Ground state of a quantum tree with six Dirichlet ends

The wires are AB, BC, CD, DE, DF, EH, FG, BO, CO, EO, FO, HO, HO of length 1. On each, the Hamiltonian is −d²/dx². At an end marked O, ψ = 0. At the vertices A to H, ψ is continuous and its outgoing slopes add up to zero. Bound the lowest level λ₁.

Bounds are rounded outwards (lower ones down, upper ones up), and the tabulated energies are rounded up. Gaps come from the printed bounds.

The total length is 13, and cutting AB or FG would isolate a part from O, so rearrangement onto an interval with one free end gives λ₁ ≥ π²/676 ≥ 0.0146.

The torsion function w solves −w″ = 1. Its vertex values, named after the vertices, obey Σ(own − neighbour's)/ℓ = Σℓ/2, summed over a vertex's wires, of lengths ℓ:

2A − 2B = 1
−2A + 6B − 2C = 3
−2B + 6C − 2D = 3
−2C + 6D − 2E − 2F = 3
−2D + 6E − 2H = 3
−2D + 6F − 2G = 3
−2F + 2G = 1
−2E + 6H = 3

So (A, B, C, D, E, F, G, H) = (344, 275, 274, 340, 231, 308, 377, 146)/138.

wire | ℓ | w, with x from the first end | maximum | ∫w | ∫w²
AB | 1 | 172/69 − x²/2 | 2.493 at A | 107/46 | 5.433
BC | 1 | 275/138 + 34x/69 − x²/2 | 2.114 at x = 34/69 | 2.0725 | 4.296
CD | 1 | 137/69 + 45x/46 − x²/2 | 2.464 at x = 45/46 | 2.3080 | 5.347
DE | 1 | 170/69 − 20x/69 − x²/2 | 2.464 at D | 99/46 | 4.685
DF | 1 | 170/69 + 37x/138 − x²/2 | 2.500 at x = 37/138 | 2.4312 | 5.916
EH | 1 | 77/46 − 8x/69 − x²/2 | 77/46 at E | 1.4493 | 2.133
FG | 1 | 154/69 + x − x²/2 | 2.732 at G | 59/23 | 6.603
BO | 1 | 275/138 − 103x/69 − x²/2 | 1.993 at B | 1.0797 | 1.498
CO | 1 | 137/69 − 205x/138 − x²/2 | 1.986 at C | 1.0761 | 1.488
EO | 1 | 77/46 − 27x/23 − x²/2 | 77/46 at E | 0.9203 | 1.082
FO | 1 | 154/69 − 239x/138 − x²/2 | 2.232 at F | 1.1993 | 1.855
HO | 1 | 73/69 − 77x/138 − x²/2 | 1.058 at H | 0.6123 | 0.470
HO | 1 | 73/69 − 77x/138 − x²/2 | 1.058 at H | 0.6123 | 0.470

For a positive function, the least value of −w″/w is a lower bound (Barta), so λ₁ ≥ 1/max w ≥ 0.3660. As a trial state, w gives λ₁ ≤ ∫w/∫w² ≈ 20.804/41.276, at most 0.5041.

Grounding one more vertex (ψ = 0 there) gives a lowest level of at most λ₂. The new torsion function peaks at 37/14 for A, 2.547 for B, 77/34 for C, 2 for D, 7/3 for E, 2.292 for F, 2.396 for G and 2.632 for H. With D grounded it has A = 2, B = 3/2, C = 1, E = 3/4, F = 1, G = 3/2, H = 3/4 and peaks at A, so Barta gives λ₂ ≥ 0.500.

The energy of w is 20.804/41.276 ≈ 0.5040, and its variance is 13/41.276 − 0.5040² ≈ 0.0609. Temple's inequality needs λ₂ above that energy, so 0.5 is of no use with w. Each further step solves −v″ = w and replaces w by v. The table gives its energy and variance, and Temple's bound both with λ₂ ≥ 0.5 and with λ₂ ≥ 0.758, which an exact count of levels proves.

step | upper | variance | lower, with 0.5 | with 0.758 | smaller gap/upper | time so far
1 | 0.5041 | 0.0609 | no bound | 0.2642 | 48% | <1 ms
2 | 0.486122 | 0.001846 | 0.3531 | 0.4793 | 1.4% | 2 ms
3 | 0.4843627 | 0.00023066 | 0.46961 | 0.48351 | 0.18% | 3 ms
4 | 0.484097 | 3.781×10⁻⁵ | 0.48171 | 0.48395 | 0.030% | 5 ms